Can He₂H₃⁶⁺ as a piece of the face-centred cubic lattice hold together at any size?

Nuclei 1–5, of charges 1, 1, 2, 2, 1, are fixed at (0,0,1), (0,1,0), (1,0,0), (1,2,0) and (2,2,1), in units of a/√2. An electron in ℝ³, at distances r₁, …, r₅ from them, has H = −½Δ − 1/r₁ − 1/r₂ − 2/r₃ − 2/r₄ − 1/r₅ in atomic units. Does its ground energy E(a), plus the nuclear repulsion, ever fall below He⁺'s −2? If the charges are multiplied by t, below which t* does some size fall under the scaled atom's −2t²?

Bounds are rounded outwards (lower ones down, upper ones up), with coefficients of −1/a² rounded up and sizes after "up to" rounded down. The gap comes from the printed bounds.

The point group is C₁, and no two sites are equivalent. The repulsion is u/a with u = 9/1 + 4/1.41 + 5/1.73 + 1/2, which with exact distances is between 15.2 and 15.3. So He₂H₃⁶⁺ can be bound only where B = a(−2 − E) exceeds u.

Large a. For any vector field F, ‖∇ψ + Fψ‖² ≥ 0 shows that E is above the least value of W = potential + ½div F − ½F². Take F radial, of size Z(1 − r²/(0.5a)²), within 0.5a of each nucleus Z, and zero elsewhere. There the other charges Z′, at distances xa, attract by at most Φ/a + Gr/a², with Φ = Σ Z′/x and G = Σ Z′/(x(x − 0.5)). So W ≥ −Z²/2 − Φ/a − Gr/a² + (Z²r²/2 − 2Zr)/(0.5a)². Minimizing over r leaves −Z²/2 − Φ/a − (2 + 0.25G/Z)²/(0.5a²). Outside, W is harmonic, and it jumps up on leaving a sphere, so it is no lower. With exact distances and Φ and G rounded up, E is above the least of these:
site 1: Φ = 3/1 + 2/1.73 + 1/2 ≈ 4.66 and G = 3/(1×0.5) + 2/(1.73×1.23) + 1/(2×1.5) ≈ 7.28, giving −0.5 − 4.66/a − 29.2/a²;
site 2: Φ = 5/1 + 1/1.73 ≈ 5.58 and G = 5/(1×0.5) + 1/(1.73×1.23) ≈ 10.47, giving −0.5 − 5.58/a − 42.7/a²;
site 3: Φ = 2/1 + 2/1.41 + 1/1.73 ≈ 4 and G = 2/(1×0.5) + 2/(1.41×0.914) + 1/(1.73×1.23) ≈ 6.02, giving −2 − 4/a − 15.2/a²;
site 4: Φ = 2/1 + 2/1.41 + 1/1.73 ≈ 4 and G = 2/(1×0.5) + 2/(1.41×0.914) + 1/(1.73×1.23) ≈ 6.02, giving −2 − 4/a − 15.2/a²;
site 5: Φ = 2/1 + 3/1.73 + 1/2 ≈ 4.24 and G = 2/(1×0.5) + 3/(1.73×1.23) + 1/(2×1.5) ≈ 5.74, giving −0.5 − 4.24/a − 23.6/a².

Small a. E rises with a (Lieb–Simon) from the united atom's −24.5, so B ≤ u up to a = 15.2/22.5 ≥ 0.67. Birman–Schwinger floors carry that on. They keep 2 shells of Sturmians a site, and overstate the attraction by giving all later shells the next one's strength, 1/3:
E(0.67) ≥ −8.95 covers a ≤ 15.2/6.95, so up to 2.1.
E(2.1) ≥ −6.73 covers a ≤ 15.2/4.73, so up to 3.2.
From 3.2 on, the large-a formula gives B ≤ 14.2 ≤ 15.2. So no size of this He₂H₃⁶⁺ is bound. With 1 shell the steps only get to 1.8. It takes 2 steps with 2 shells (40 ms) and 2 steps with 3 shells (90 ms).

Charges times t, at size a/t, have t² times the energy and t³ times the repulsion, so t* = sup B/u. (Below it the cluster beats one atom and bare nuclei, though it may still break up in other ways.) The floors below use 8 shells, or where starred Neumann bracketing with a sphere around each nucleus. Between rows E rises, and a²E lies above its chord, being a minimum of functions linear in a. That gives a ceiling on B throughout the stretch from the row before. The last column, from Gaussians, is uncertified.
a | E ≥ | B ≤ | B ≤, throughout | B ≈
0.25 | −14.84 | 3.21 | 3.71 | 3.21
0.5 | −10.30 | 4.15 | 4.15 | 4.14
0.75 | −7.978 | 4.49 | 4.49 | 4.48
1 | −6.580 | 4.58 | 4.59 | 4.57
1.25 | −5.652 | 4.57 | 4.61 | 4.54
1.5 | −5.002 | 4.51 | 4.57 | 4.46
2 | −4.198 | 4.40 | 4.53 | 4.26
2.5 | −3.775 | 4.44 | 4.48 | 4.12
3 | −3.550 | 4.65 | 4.65 | 4.05
4 | −3.353 | 5.42 | 5.42 | 4.01
5 | −3.290 | 6.45 | 6.45 | 4.00
6 | −3.048* | 6.29 | 6.48 | 4.00
7.5 | −2.771* | 5.79 | 6.30 | 3.99
Beyond 7.5, the large-a formula gives B ≤ 6.03. At a = 1 a Sturmian trial function has E ≤ −6.543, so B reaches 4.54. The ceiling 6.48 comes from 5 ≤ a ≤ 6, where B is really about 4.00, so most of the slack there is in the floors. So 4.54/15.3 ≤ t* ≤ 6.48/15.2, or t* is in [0.296, 0.427], a gap of 44% of the lower end.